Rotating before bounding: the Majorana–Hubbard model on a graph of six sites and eight bonds

The γᵢ are Hermitian, with γᵢγⱼ + γⱼγᵢ = 2δᵢⱼ, and act on 8 states, of both fermion parities. A string is a Hermitian product such as iγ₁γ₂, and squares to 1. Enclose the lowest eigenvalue E₀ of
  (a) H = iγ₁γ₂ + 2iγ₁γ₃ + 2iγ₂γ₄ + 2iγ₃γ₄ + iγ₃γ₅ + iγ₃γ₆ + iγ₄γ₅ + iγ₄γ₆ − γ₁γ₂γ₃γ₄
  (b) H = 3iγ₁γ₂ + iγ₁γ₃ + iγ₂γ₄ + iγ₃γ₄ + iγ₃γ₅ + iγ₃γ₆ + iγ₄γ₅ + iγ₄γ₆ + γ₁γ₂γ₃γ₄

Bounds, including intermediate ones, are rounded outwards (lower ones down, upper ones up). Percentages come from the rounded numbers as printed.

(a) A sum Σ aP of mutually anticommuting strings squares to Σ a², so it is at least −√(Σ a²). Splitting the terms into such groups,
  iγ₁γ₂ + 2iγ₂γ₄ ≥ −√(1 + 4) = −√5
  2iγ₁γ₃ + 2iγ₃γ₄ + iγ₃γ₅ + iγ₃γ₆ ≥ −√(4 + 4 + 1 + 1) = −√10
  −γ₁γ₂γ₃γ₄ + iγ₄γ₅ + iγ₄γ₆ ≥ −√(1 + 1 + 1) = −√3
and E₀ ≥ −√3 − √5 − √10 ≥ −7.1304.

A unitary U = exp(iθG/2) keeps the spectrum but changes this bound, so G and θ can be chosen to improve it. A string P that anticommutes with G becomes U†PU = cP + i·sPG, where c = cos θ and s = sin θ. G = iγ₂γ₃ with c = 0.6, s = 0.8 sends
  iγ₁γ₂ → (3i/5)γ₁γ₂ − (4i/5)γ₁γ₃, 2iγ₁γ₃ → (6i/5)γ₁γ₃ + (8i/5)γ₁γ₂, 2iγ₂γ₄ → (6i/5)γ₂γ₄ − (8i/5)γ₃γ₄, 2iγ₃γ₄ → (6i/5)γ₃γ₄ + (8i/5)γ₂γ₄, iγ₃γ₅ → (3i/5)γ₃γ₅ + (4i/5)γ₂γ₅, iγ₃γ₆ → (3i/5)γ₃γ₆ + (4i/5)γ₂γ₆
and gives H′ = (11i/5)γ₁γ₂ + (2i/5)γ₁γ₃ + (14i/5)γ₂γ₄ − (2i/5)γ₃γ₄ + (3i/5)γ₃γ₅ + (4i/5)γ₂γ₅ + (3i/5)γ₃γ₆ + (4i/5)γ₂γ₆ + iγ₄γ₅ + iγ₄γ₆ − γ₁γ₂γ₃γ₄.
G = iγ₃γ₄ with c = 0.6, s = 0.8 sends
  (2i/5)γ₁γ₃ → (6i/25)γ₁γ₃ − (8i/25)γ₁γ₄, (14i/5)γ₂γ₄ → (42i/25)γ₂γ₄ + (56i/25)γ₂γ₃, (3i/5)γ₃γ₅ → (9i/25)γ₃γ₅ − (12i/25)γ₄γ₅, (3i/5)γ₃γ₆ → (9i/25)γ₃γ₆ − (12i/25)γ₄γ₆, iγ₄γ₅ → (3i/5)γ₄γ₅ + (4i/5)γ₃γ₅, iγ₄γ₆ → (3i/5)γ₄γ₆ + (4i/5)γ₃γ₆
and gives H″ = (11i/5)γ₁γ₂ + (6i/25)γ₁γ₃ − (8i/25)γ₁γ₄ + (42i/25)γ₂γ₄ + (56i/25)γ₂γ₃ − (2i/5)γ₃γ₄ + (29i/25)γ₃γ₅ + (3i/25)γ₄γ₅ + (4i/5)γ₂γ₅ + (29i/25)γ₃γ₆ + (3i/25)γ₄γ₆ + (4i/5)γ₂γ₆ − γ₁γ₂γ₃γ₄.

Grouping again,
  (11i/5)γ₁γ₂ + (56i/25)γ₂γ₃ + (42i/25)γ₂γ₄ + (4i/5)γ₂γ₅ + (4i/5)γ₂γ₆ ≥ −3.737
  (6i/25)γ₁γ₃ − (8i/25)γ₁γ₄ − (2i/5)γ₃γ₄ ≥ −0.566
  −γ₁γ₂γ₃γ₄ + (29i/25)γ₃γ₅ + (29i/25)γ₃γ₆ ≥ −1.922
  (3i/25)γ₄γ₅ + (3i/25)γ₄γ₆ ≥ −0.17
so E₀ ≥ −6.395.

For an upper bound, use the original H and start from the uniform mixture with iγ₁γ₃ = iγ₂γ₄ = −1. Apply U in turn for
  G = iγ₁γ₆, c₁ = 24/25, s₁ = −7/25
  G = iγ₂γ₅, c₂ = 24/25, s₂ = −7/25
  G = iγ₁γ₅, c₃ = 24/25, s₃ = −7/25
  G = iγ₂γ₆, c₄ = 24/25, s₄ = −7/25
Only products of the fixed strings have nonzero means in the starting state, so ⟨iγ₁γ₂⟩ = ⟨iγ₃γ₄⟩ = 0, ⟨iγ₁γ₃⟩ = −c₁c₃ = −576/625, ⟨iγ₂γ₄⟩ = −c₂c₄ = −576/625, ⟨iγ₃γ₅⟩ = c₁s₃ = −168/625, ⟨iγ₃γ₆⟩ = s₁c₄ = −168/625, ⟨iγ₄γ₅⟩ = s₂c₃ = −168/625, ⟨iγ₄γ₆⟩ = c₂s₄ = −168/625, ⟨γ₁γ₂γ₃γ₄⟩ = c₁c₂c₃c₄ − s₁s₂s₃s₄ = 527/625. This gives ⟨H⟩ = 2·(−576/625) + 2·(−576/625) − 168/625 − 168/625 − 168/625 − 168/625 − 527/625 = −5.6048.

Hence −6.395 ≤ E₀ ≤ −5.6048, a gap of 14% of the trial energy's depth below the spectrum's mean (at 0). Numerically (uncertified) E₀ ≈ −5.7890, so the lower bound has 77% of the slack.

(b) Grouping the terms,
  3iγ₁γ₂ + iγ₁γ₃ ≥ −√(9 + 1) = −√10
  iγ₂γ₄ + iγ₃γ₄ + iγ₄γ₅ + iγ₄γ₆ ≥ −√(1 + 1 + 1 + 1) = −2
  γ₁γ₂γ₃γ₄ + iγ₃γ₅ + iγ₃γ₆ ≥ −√(1 + 1 + 1) = −√3
and E₀ ≥ −2 − √3 − √10 ≥ −6.8944.

G = iγ₂γ₃ with c = 0.6, s = −0.8 sends
  3iγ₁γ₂ → (9i/5)γ₁γ₂ + (12i/5)γ₁γ₃, iγ₁γ₃ → (3i/5)γ₁γ₃ − (4i/5)γ₁γ₂, iγ₂γ₄ → (3i/5)γ₂γ₄ + (4i/5)γ₃γ₄, iγ₃γ₄ → (3i/5)γ₃γ₄ − (4i/5)γ₂γ₄, iγ₃γ₅ → (3i/5)γ₃γ₅ − (4i/5)γ₂γ₅, iγ₃γ₆ → (3i/5)γ₃γ₆ − (4i/5)γ₂γ₆
and gives H′ = iγ₁γ₂ + 3iγ₁γ₃ − (i/5)γ₂γ₄ + (7i/5)γ₃γ₄ + (3i/5)γ₃γ₅ − (4i/5)γ₂γ₅ + (3i/5)γ₃γ₆ − (4i/5)γ₂γ₆ + iγ₄γ₅ + iγ₄γ₆ + γ₁γ₂γ₃γ₄.
G = iγ₂γ₄ with c = 0.6, s = −0.8 sends
  iγ₁γ₂ → (3i/5)γ₁γ₂ + (4i/5)γ₁γ₄, (7i/5)γ₃γ₄ → (21i/25)γ₃γ₄ + (28i/25)γ₂γ₃, −(4i/5)γ₂γ₅ → −(12i/25)γ₂γ₅ − (16i/25)γ₄γ₅, −(4i/5)γ₂γ₆ → −(12i/25)γ₂γ₆ − (16i/25)γ₄γ₆, iγ₄γ₅ → (3i/5)γ₄γ₅ − (4i/5)γ₂γ₅, iγ₄γ₆ → (3i/5)γ₄γ₆ − (4i/5)γ₂γ₆
and gives H″ = (3i/5)γ₁γ₂ + (4i/5)γ₁γ₄ + 3iγ₁γ₃ − (i/5)γ₂γ₄ + (21i/25)γ₃γ₄ + (28i/25)γ₂γ₃ + (3i/5)γ₃γ₅ − (32i/25)γ₂γ₅ − (i/25)γ₄γ₅ + (3i/5)γ₃γ₆ − (32i/25)γ₂γ₆ − (i/25)γ₄γ₆ + γ₁γ₂γ₃γ₄.

Grouping again,
  (3i/5)γ₁γ₂ + (4i/5)γ₁γ₄ − (i/5)γ₂γ₄ ≥ −1.02
  3iγ₁γ₃ + (28i/25)γ₂γ₃ + (21i/25)γ₃γ₄ + (3i/5)γ₃γ₅ + (3i/5)γ₃γ₆ ≥ −3.418
  γ₁γ₂γ₃γ₄ − (32i/25)γ₂γ₅ − (32i/25)γ₂γ₆ ≥ −2.069
  −(i/25)γ₄γ₅ − (i/25)γ₄γ₆ ≥ −0.057
so E₀ ≥ −6.564.

For an upper bound, use the original H and start from the state with iγ₁γ₂ = iγ₃γ₅ = iγ₄γ₆ = −1. Apply U for
  G = iγ₃γ₆, c₁ = 21/29, s₁ = 20/29
Then ⟨iγ₁γ₂⟩ = −1, ⟨iγ₁γ₃⟩ = ⟨iγ₂γ₄⟩ = ⟨iγ₃γ₆⟩ = ⟨iγ₄γ₅⟩ = 0, ⟨iγ₃γ₄⟩ = ⟨γ₁γ₂γ₃γ₄⟩ = −s₁ = −20/29, ⟨iγ₃γ₅⟩ = ⟨iγ₄γ₆⟩ = −c₁ = −21/29. This gives ⟨H⟩ = 3·(−1) − 20/29 − 21/29 − 21/29 − 20/29 = −169/29 ≤ −5.8275.

Hence −6.564 ≤ E₀ ≤ −5.8275, a gap of 13% of the trial energy's depth below the spectrum's mean (at 0). Numerically E₀ ≈ −5.9030, so the lower bound has 90% of the slack.